Bounding H² instead of H: six Pauli strings on four qubits

Each site has a spin ½ with Pauli matrices X, Y, Z, and a string is a product of these. Enclose the lowest eigenvalue E₀ of
  (a) H = Z₁Y₂ − 2Y₁X₃ − Z₁Y₄ − Y₁Y₂X₃ − X₂X₃Z₄ + 2X₂Z₃Z₄
  (b) H = −Z₁Y₂ + 3Y₁X₃ + 3Z₁Y₄ − 4Y₁Y₂X₃ + 2X₂X₃Z₄ − 2X₂Z₃Z₄

Bounds are rounded outwards (lower ones down, upper ones up). Percentages come from the rounded numbers as printed.

(a) A sum Σ aP of mutually anticommuting strings squares to Σ a², so it is at least −√(Σ a²). Splitting the terms into such groups,
  Z₁Y₂ − 2Y₁X₃ + 2X₂Z₃Z₄ ≥ −√(1 + 4 + 4) = −3
  −Y₁Y₂X₃ − X₂X₃Z₄ − Z₁Y₄ ≥ −√(1 + 1 + 1) = −√3
and E₀ ≥ −3 − √3 ≥ −4.7321.

In H², only commuting pairs leave cross terms:
  2(Z₁Y₂)(−Z₁Y₄) = −2Y₂Y₄
  2(−2Y₁X₃)(−Y₁Y₂X₃) = 4Y₂
  2(−2Y₁X₃)(−X₂X₃Z₄) = 4Y₁X₂Z₄
  2(−Y₁Y₂X₃)(2X₂Z₃Z₄) = 4Y₁Z₂Y₃Z₄
So H² = 12 − 2Y₂Y₄ + 4Y₂ + 4Y₁X₂Z₄ + 4Y₁Z₂Y₃Z₄.

Grouping again,
  4Y₂ + 4Y₁X₂Z₄ + 4Y₁Z₂Y₃Z₄ ≤ √(16 + 16 + 16) = 4√3
  −2Y₂Y₄ ≤ 2
Thus H² ≤ 14 + 4√3 and E₀ ≥ −4.5748.

For an upper bound, take these blocks side by side (unnormalized, with Z = 1 on ↑):
  −3i|↑⟩ + 5|↓⟩ on site 1, with ⟨Y₁⟩ = 15/17, ⟨Z₁⟩ = −8/17
  (4 − 3i)|↑↑↑⟩ + (−2 − 5i)|↑↑↓⟩ + 6|↑↓↑⟩ + (−5 − 3i)|↑↓↓⟩ + (2 + 5i)|↓↑↑⟩ + (4 − 3i)|↓↑↓⟩ + (5 + 3i)|↓↓↑⟩ + 6|↓↓↓⟩ on sites 2, 3 and 4, with ⟨Y₂⟩ = 22/31, ⟨X₃⟩ = 49/62, ⟨Y₄⟩ = −22/31, ⟨Y₂X₃⟩ = 57/62, ⟨X₂X₃Z₄⟩ = 23/62, ⟨X₂Z₃Z₄⟩ = −37/62
A term's mean is the product of its parts' means in the blocks. This gives ⟨H⟩ = (−8/17)·(22/31) − 2·(15/17)·(49/62) − (−8/17)·(−22/31) − (15/17)·(57/62) − 23/62 + 2·(−37/62) = −2339/527 ≤ −4.4383.

Hence −4.5748 ≤ E₀ ≤ −4.4383, a gap of 3.1% of the trial energy's depth below the spectrum's mean (at 0). Numerically (uncertified) E₀ ≈ −4.5747, so the upper bound has over 99% of the slack.

(b) Grouping the terms,
  −Z₁Y₂ + 3Y₁X₃ − 2X₂Z₃Z₄ ≥ −√(1 + 9 + 4) = −√14
  −4Y₁Y₂X₃ + 2X₂X₃Z₄ + 3Z₁Y₄ ≥ −√(16 + 4 + 9) = −√29
and E₀ ≥ −√14 − √29 ≥ −9.1269.

The cross terms are
  2(−Z₁Y₂)(3Z₁Y₄) = −6Y₂Y₄
  2(3Y₁X₃)(−4Y₁Y₂X₃) = −24Y₂
  2(3Y₁X₃)(2X₂X₃Z₄) = 12Y₁X₂Z₄
  2(−4Y₁Y₂X₃)(−2X₂Z₃Z₄) = −16Y₁Z₂Y₃Z₄
So H² = 43 − 6Y₂Y₄ − 24Y₂ + 12Y₁X₂Z₄ − 16Y₁Z₂Y₃Z₄.

Grouping again,
  −24Y₂ + 12Y₁X₂Z₄ − 16Y₁Z₂Y₃Z₄ ≤ √(576 + 144 + 256) = 4√61
  −6Y₂Y₄ ≤ 6
Thus H² ≤ 49 + 4√61 and E₀ ≥ −8.9578.

For an upper bound, take these blocks side by side:
  5i|↑↑⟩ + 6|↓↑⟩ + 2i|↓↓⟩ on sites 1 and 4, with ⟨Y₁⟩ = −12/13, ⟨Z₁⟩ = −3/13, ⟨Z₄⟩ = 57/65, ⟨Z₁Y₄⟩ = −24/65
  (2 − 4i)|↑↑⟩ + (4 − 3i)|↑↓⟩ + (−4 − 2i)|↓↑⟩ − 5|↓↓⟩ on sites 2 and 3, with ⟨Y₂⟩ = −7/9, ⟨X₃⟩ = 8/9, ⟨X₂X₃⟩ = −4/9, ⟨X₂Z₃⟩ = 4/9, ⟨Y₂X₃⟩ = −8/9
This gives ⟨H⟩ = −(−3/13)·(−7/9) + 3·(−12/13)·(8/9) + 3·(−24/65) − 4·(−12/13)·(−8/9) + 2·(−4/9)·(57/65) − 2·(4/9)·(57/65) = −335/39 ≤ −8.5897.

Hence −8.9578 ≤ E₀ ≤ −8.5897, a gap of 4.3% of the trial energy's depth below the spectrum's mean (at 0). Numerically E₀ ≈ −8.9577, so the upper bound has over 99% of the slack.